Frustrating spins 1 on a triply bridged pair of tetrahedra

All 8 sites have spin s = 1. H = Σ J Sᵢ·Sⱼ over 15 bonds:
J = 3 on 1–2, 1–3, 1–4, 5–8, 6–8, 7–8
J = −1 on 2–7, 3–6, 4–5
J = x on 2–3, 2–4, 3–4, 5–6, 5–7, 6–7
As x rises from 0, bound the first point x* at which the ground state's total spin changes.

Bounds are rounded outwards (lower ones down, upper ones up), and the intercepts and slopes of the states' lines are rounded up. Percentages come from the printed bounds.

Write H = A + xB. For x ≤ 0, Lieb–Mattis applies to the sublattices {1,8} and {2…7}, of spins 2×1 = 2 and 6×1 = 6, so S = 4. Let E be the lowest energy with S = 4, and F that of the other 8 sectors. Certified diagonalization (<0.1 s) gives, at x = 0:
S | multiplets | energy ≥ | slope ⟨B⟩ ≤
0 | 91 | −20.981 | 5.321
1 | 232 | −21.504 | 5.436
2 | 280 | −22.576 | 5.552
3 | 238 | −24.159 | 5.988
4 | 154 | −26.486 | 6.000
5 | 76 | −17.795 | 6.000
6 | 28 | −8.619 | 6.000
7 | 7 | 2.999 | 6.001
The one sector left out has energy ≥ 14.999.

Split B into solvable pieces, with S(…) summing spins:
  0.5 S(2,3,4)² ≥ 0; likewise S(5,6,7)²
Subtract the squares' s(s+1) terms, 3×2 = 6. So B ≥ −6. By Weyl, F ≥ −24.159 − 6x while E's state at x = 0 gives E ≤ −26.485 + 6x, so x* ≥ 2.326/12 ≥ 0.193.

E and F are concave, so they lie above their chords and below their states' lines ⟨A⟩ + x⟨B⟩. The spin holds while one of E's lines is under F's chords, and has changed once one of F's lines is under E's chords. A coarse scan first finds the spin changed at x = 1.5, so start there.
x = 1.5: E ≥ −17.487 with line −26.485 + 6x, and F ≥ −19.8 (S = 2) with line −20.136 + 0.225x.
  −26.485 + 6x minus F's chord is −2.326 at 0 and 2.315 at 1.5, so x* ≥ 1.5×2.326/4.641 ≥ 0.75.
  −20.136 + 0.225x minus E's chord is 6.35 at 0 and −2.3115 at 1.5, so x* ≤ 1.5×6.35/8.6615 ≤ 1.10.
x = 1: E ≥ −20.487 with line −26.485 + 6x, and F ≥ −20.371 (S = 3) with line −23.369 + 2.999x.
  [0, 1] is safe: at worst, at 1, −20.485 < −20.371.
  −26.485 + 6x minus F's chord is −0.114 at 1 and 2.315 at 1.5, so x* ≥ 1 + 0.5×0.114/2.429 ≥ 1.023.
  −23.369 + 2.999x minus E's chord is 0.117 at 1 and −1.3835 at 1.5, so x* ≤ 1 + 0.5×0.117/1.5005 ≤ 1.039.
x = 1.05: E ≥ −20.1864 with line −26.4857 + 5.9996x, and F ≥ −20.221 (S = 3) with line −23.3693 + 2.9985x.
  −26.4857 + 5.9996x minus F's chord is −0.1151 at 1 and 0.03488 at 1.05, so x* ≥ 1 + 0.05×0.1151/0.14998 ≥ 1.0383.
  −23.3693 + 2.9985x minus E's chord is 0.1162 at 1 and −0.034475 at 1.05, so x* ≤ 1 + 0.05×0.1162/0.150675 ≤ 1.0386.

So 1.0383 ≤ x* ≤ 1.0386. The width is 0.029% of the lower end, and Weyl's bound reached 19% of that end. To first order in x, S = 0 would cross at (−20.981 + 26.486)/(6 − 5.321) ≈ 8.11. Classical spins start to cant near 1.00. Further diagonalization finds a ground state with S = 3 at x = 1.05; S = 2 at x = 1.5; S = 0 at x = 2, 3, 5 and 10.